Shooting with a truncated series for a quartic-plus-sextic potential in five dimensions

(a) A particle in five dimensions has H = −∇² + V with V = r⁶/20 + r⁴/2 (ħ²/2m = 1). E₀ is its lowest energy. Enclose E₀ with a few terms of a Taylor series.
(b) E₀ is its lowest energy with angular momentum ℓ = 1. The rest is as in (a).

(a) The ground state has no node, so work among radial states. Here ∇²ψ = ψ″ + 4ψ′/r, with weight r⁴.

Solve (H − E)Pφ = 0 by a series P = Σcₙrⁿ with c₀ = 1, and cut it off, leaving (H − E)Pφ = Rφ. If P > 0 and R ≥ 0, Barta's inequality gives E₀ ≥ E. If R ≤ 0 up to a first zero of P, then Pφ cut off there is a trial state, and E₀ ≤ E.

With E = 5 and φ = e^(−r²), n(n + 3)cₙ = (4n − 3)cₙ₋₂ − 4cₙ₋₄ + (1/2)cₙ₋₆ + (1/20)cₙ₋₈. So c₂ = 5/10 = 1/2 and c₄ = (13/2 − 4)/28 = 5/56. Stopping there,
  P = 5r⁴/56 + r²/2 + 1 > 0
  R = r¹⁰/224 + 39r⁸/560 − 2r⁶/35 + 3r⁴/8 = r⁴(r² − 2)²(r²/224 + 7/80) + 11r⁶/40 + r⁴/40 ≥ 0
so E₀ ≥ 5.

With E = 13/2 and φ = e^(−3r²/4), n(n + 3)cₙ = (3n − 5)cₙ₋₂ − (9/4)cₙ₋₄ + (1/2)cₙ₋₆ + (1/20)cₙ₋₈. So c₂ = 1/10 and c₄ = (7/10 − 9/4)/28 = −31/560. Stopping there,
  P(3) = 1 + 9/10 − 2511/560 < 0
  −R = 31r¹⁰/11200 + 127r⁸/5600 − 503r⁶/2240 + 249r⁴/560 = (31/11200)r⁶(r² − 3)² + (11/280)r⁴(r² − 127/40)² + 21781r⁴/448000 ≥ 0 up to r = 3
so E₀ ≤ 13/2 = 6.5.

So 5.00 ≤ E₀ ≤ 6.50, a gap of 25% of the zero-point energy. Numerically (uncertified) E₀ ≈ 6.079. On the same scale the lower bound misses it by 18%, and the upper by 6.9%.

(b) Writing ψ = rYf(r), with Y a spherical harmonic, makes f a radial function in 7 dimensions, with ∇²f = f″ + 6f′/r and weight r⁶.

With E = 8 and φ = e^(−r²), n(n + 5)cₙ = (4n − 2)cₙ₋₂ − 4cₙ₋₄ + (1/2)cₙ₋₆ + (1/20)cₙ₋₈. So c₂ = 6/14 = 3/7 and c₄ = (6 − 4)/36 = 1/18. Stopping there,
  P = r⁴/18 + 3r²/7 + 1 > 0
  R = r¹⁰/360 + 31r⁸/630 + 53r⁶/1260 + r⁴/126 ≥ 0
so E₀ ≥ 8.

With E = 10 and φ = e^(−r²), n(n + 5)cₙ = (4n − 4)cₙ₋₂ − 4cₙ₋₄ + (1/2)cₙ₋₆ + (1/20)cₙ₋₈. So c₂ = 4/14 = 2/7, c₄ = (24/7 − 4)/36 = −1/63 and c₆ = (−20/63 − 8/7 + 1/2)/66 = −11/756. Stopping there,
  P(3) = 1 + 18/7 − 9/7 − 297/28 < 0
  −R = 11r¹²/15120 + 61r¹⁰/7560 − 61r⁸/945 + 571r⁶/3780 = r⁶(r² − 3)²(11r²/15120 + 47/3780) + 53r⁸/15120 + 37r⁶/945 ≥ 0 up to r = 3
so E₀ ≤ 10.

So 8.00 ≤ E₀ ≤ 10.00, a gap of 21% of the height above the bottom of the well. Numerically (uncertified) E₀ ≈ 9.351. On the same scale the lower bound misses it by 14%, and the upper by 6.9%.